Barta bounds for the 2sσ level of NaLi¹³⁺ at R = 0.4

An electron in ℝ³ has H = −½Δ − 11/r_A − 3/r_B in atomic units, with A and B fixed 0.4 apart. With ξ = (r_A+r_B)/0.4 and η = (r_B−r_A)/0.4, 2sσ is f(ξ)g(η), where f has one node and g has no node. We enclose its energy E without any integral.

Bounds are rounded outwards (lower ones down, upper ones up). Gaps come from the printed bounds.

For E = −(25/2)p², 2r_Ar_B(H−E) acts on fg as the sum of
X = −(ξ²−1)∂² − 2ξ∂ + p²(ξ²−1) − 5.6ξ and Y = −(1−η²)∂² + 2η∂ + p²(1−η²) − 3.2η.
X's second eigenvalue α and Y's lowest β grow with p and cancel at 2sσ, so α + β ≥ 0 at some p proves E ≥ −(25/2)p². Barta's inequality, applied between the nodes, keeps them within the ranges of Xf/f and Yg/g for trial functions with the right numbers of nodes. These ratios have poles unless Xf and Yg vanish at the nodes.

From below, take p = 1.25, t = (ξ−1)/(ξ+1) in [0,1), and f = (ξ+1)^(1.24) e^(−1.25ξ)h(t). Then Xf/f has the term (2.5×2.24 − 5.6)ξ = 0, and the rest is −4.34 − 1.5376t − [t(1−t)²h″ + (1 − 4.52t − 1.48t²)h′]/h. Put h = (t−0.2076)exp(∫v dt) with v ≈ 0.0082, which makes Xf vanish at 0.2076. That makes the rest
0.4688 + 0.0088t − 0.0041t² − (7×10⁻⁵)t³,
which runs from 0.4688 at t = 0 to 0.4733 at 1. So α ≥ 0.468.
Put g = exp(∫v dη) with v = 1.43 − 0.058η. Then Yg/g = 1.5625 − 3.2η − 1.5625η² − (1−η²)(1.9869 − 0.1659η + 0.0034η²) + 2η(1.43 − 0.058η)
= −0.4244 − 0.1741η + 0.3050η² − 0.1659η³ + 0.0034η⁴,
whose turning and end values are 0.2240 at η = −1, −0.4560 at 0.44, −0.4520 at 0.81 and −0.4560 at 1. So β ≥ −0.456, α + β ≥ 0.012, and E ≥ −(25/2)(1.25)² ≥ −19.532. Here and below, coefficients are shown rounded, but each step and value uses the exact ones.

From above, take p = 1.24, and f = (ξ+1)^(1.258) e^(−1.24ξ)h(t). Then Xf/f has the term (2.48×2.258 − 5.6)ξ ≤ −0.00016, and the rest is −4.3778 − 1.5826t − [t(1−t)²h″ + (1 − 4.444t − 1.516t²)h′]/h. Put h = (t−0.2104)exp(∫v dt) with v ≈ 0.0081, which makes Xf vanish at 0.2104. That makes the rest
0.3669 − 0.0015t − 0.0038t² − (7×10⁻⁵)t³,
which runs from 0.3669 at t = 0 to 0.3615 at 1. Adding the ξ term's −0.00016, α ≤ 0.367.
Put g = exp(∫v dη) with v = 1.58 − 0.213η. Then Yg/g = 1.5376 − 3.2η − 1.5376η² − (1−η²)(2.2834 − 0.6731η + 0.0454η²) + 2η(1.58 − 0.213η)
= −0.7458 + 0.6331η + 0.2744η² − 0.6731η³ + 0.0454η⁴,
whose turning and end values are −0.3860 at η = −1, −0.9122 at −0.43, −0.3862 at 0.74 and −0.4660 at 1. So β ≤ −0.386, α + β ≤ −0.019, and E ≤ −(25/2)(1.24)² ≤ −19.22.

At p = 1.25, α's floor 0.468 becomes −0.62 with the node 0.2076 at 0.1976 and 0.05 with the node 0.2076 at 0.2176. At p = 1.25, β's floor −0.456 becomes −3.32 without the coefficient 1.43 and −0.55 without the coefficient −0.058. Without (ξ+1)^(1.24), Xf/f would fall like −3.1ξ and give no bound.

Tuning p, the nodes and the polynomials in the two exponents, of the listed degrees in t and η, gives these bounds on E. It starts from a fit to the finite-difference results below. The slack is how far the floors lie under α and β at the true p.
degrees | lower | upper | gap/(−E) | slack under α, β | time
1, 0 | −29.4 | −10.8 | 96% | 0.0006, 3 | 70 ms
1, 1 | −19.6 | −18.1 | 7.7% | 0.0006, 0.04 | 70 ms
2, 2 | −19.50 | −19.27 | 1.2% | 2×10⁻⁵, 0.01 | 90 ms
2, 3 | −19.473 | −19.425 | 0.25% | 2×10⁻⁵, 0.003 | 0.1 s
3, 4 | −19.468 | −19.456 | 0.062% | <10⁻⁶, 0.001 | 90 ms
4, 6 | −19.46478 | −19.46400 | 0.0040% | <10⁻⁶, 0.0001 | 0.2 s
5, 8 | −19.464518 | −19.464449 | 0.00035% | <10⁻⁶, 1×10⁻⁵ | 0.1 s

Finite differences, uncertified, give E ≈ −19.4645 and α = −β ≈ 0.4483, with f vanishing at t ≈ 0.208. At degree 2, the best Yg/g touches its floor at 0.43 (weight 0.58) and 1.00 (weight 0.42), the weights being the Lagrange multipliers of the search for the highest floor. As a distribution these have ⟨η⟩ = 0.67 and ⟨η²⟩ = 0.53, against the true 0.66 and 0.54.